Partition function of an Ising antiferromagnet on a small-world ring

Spins σ = ±1 on sites a to i have H = −ΣJσσ′ over 16 bonds.
J = −1: ab, ac, ai, bc, bf, bh, cd, ci, de, dg, ef, ei, fg, fi, gh, hi
Bound ln Z at kT = 2.

Bounds are rounded outwards (lower ones down, upper ones up), and the gaps between them come from the printed numbers.

As a trial state, keep only the tree ab, bf, bh, ci, de, dg, fg, hi. Correlations multiply along it, with t = tanh(1/2) = 0.4621, so the other bonds' J⟨σσ⟩ are: ac via bhi, −t⁴; ai via bh, t³; bc via hi, t³; cd via ihbfg, −t⁶; ef via dg, t³; ei via dgfbh, −t⁶; fi via bh, t³; gh via fb, t³. Gibbs–Bogoliubov adds (5t³ − t⁴ − 2t⁶)/T to 9 ln 2 + 8 ln cosh(1/2), so ln Z ≥ 7.413. Retuning the tree's correlations gives 7.622, with bh moving most, to −0.86.

If a random tree contains each bond with probability ρ, then H is the mean of tree models with couplings J/ρ, and convexity bounds ln Z from above. With the two trees
ac, bf, bh, cd, ci, ei, fg, hi
ab, ai, bc, de, dg, ef, fi, gh
equally likely, ln Z ≤ 9 ln 2 + 8 ln cosh(1) ≤ 9.709. Over all 3,465 spanning trees, ρ is the effective resistance: it runs from about 0.41 on fi to 400/693 on dg. The unrounded values give 9.725.

Any n sites can hold Σρ ≤ n − 1, and within that limit the best ρ evens out |J|/ρ. The densest part is the whole graph, with Σ|J| = 16 for eight tree bonds. So ln Z ≤ 9 ln 2 + 8 ln cosh(1) ≤ 9.709, whatever the signs.

Splitting Z by the relative signs of some spins merges them into one, which feels the sum of their fields. Each line bounds one branch's ln Z with its own best ρ, after any constant ΣJσσ′/T among the merged spins.
a = c: field −2b − d − 2i; −1/2 + 8 ln 2 + 7 ln cosh(15/14) ≤ 8.4697
a = −c: field d; 1/2 + 8 ln 2 + 6 ln cosh(5/6) + ln cosh(1/2) ≤ 8.0445
a = c = e: field −2b − 2d − f − 3i; −1/2 + 7 ln 2 + ln cosh(3/2) + 2 ln cosh(5/4) + 3 ln cosh(7/6) ≤ 8.178
a = c = −e: field −2b + f − i; −1/2 + 7 ln 2 + 5 ln cosh(1) + ln cosh(1/2) ≤ 6.642
a = −c = e: field −f − i; 1/2 + 7 ln 2 + 5 ln cosh(4/5) + ln cosh(1/2) ≤ 6.926
a = −c = −e: field 2d + f + i; 1/2 + 7 ln 2 + ln cosh(1) + 5 ln cosh(9/10) ≤ 7.585
a = c = e = f: field −3b − 2d − g − 4i; −1 + 6 ln 2 + ln cosh(2) + ln cosh(3/2) + 3 ln cosh(7/6) ≤ 7.038
a = c = e = −f: field −b − 2d + g − 2i; 6 ln 2 + 5 ln cosh(1) ≤ 6.328
a = c = −e = f: field −3b − g − 2i; 6 ln 2 + ln cosh(3/2) + 3 ln cosh(1) + ln cosh(1/2) ≤ 6.436
a = c = −e = −f: field −b + g; −1 + 6 ln 2 + 3 ln cosh(2/3) + 2 ln cosh(1/2) ≤ 4.022
a = −c = e = f: field −b − g − 2i; 6 ln 2 + ln cosh(1) + 3 ln cosh(5/6) + ln cosh(1/2) ≤ 5.653
a = −c = e = −f: field b + g; 1 + 6 ln 2 + 3 ln cosh(2/3) + 2 ln cosh(1/2) ≤ 6.022
a = −c = −e = f: field −b + 2d − g; 1 + 6 ln 2 + 2 ln cosh(1) + 2 ln cosh(3/4) + ln cosh(1/2) ≤ 6.664
a = −c = −e = −f: field b + 2d + g + 2i; 6 ln 2 + 5 ln cosh(1) ≤ 6.328
The table sums Z over these branches and those of further splits, giving each its own retuned tree for the lower bound. The spins are picked greedily for the upper bound, in an untimed search. Gaps are relative to ln Z − 9 ln 2, which by enumeration is 1.810.
spins merged | ln Z ≥ | ln Z ≤ | gap | time
ac | 7.788 | 8.973 | 65% | 0.1 s
ace | 7.861 | 8.898 | 57% | 0.2 s
acef | 7.958 | 8.394 | 24% | 0.2 s
acefd | 7.998 | 8.177 | 9.9% | 0.3 s
acefdh | 8.048 | 8.049 | 0.055% | 0.04 s

Of three rings of 3 bonds, all are frustrated; of ten rings of 4 bonds, none is frustrated. Enumeration gives the levels −10 (×6), −8 (×16), −6 (×26), −4 (×56), … and ln Z = 8.048. Bethe's choice ρ = 1 gives 8.160, which the bounds already show to be too high. At other temperatures, without branching, ln Z is bounded as follows.
T | tree ≥ | exact | reweighted ≤
8 | 6.30 | 6.36 | 6.49
4 | 6.50 | 6.71 | 7.20
1 | 11.79 | 12.18 | 16.84
1/2 | 21.44 | 21.84 | 32.70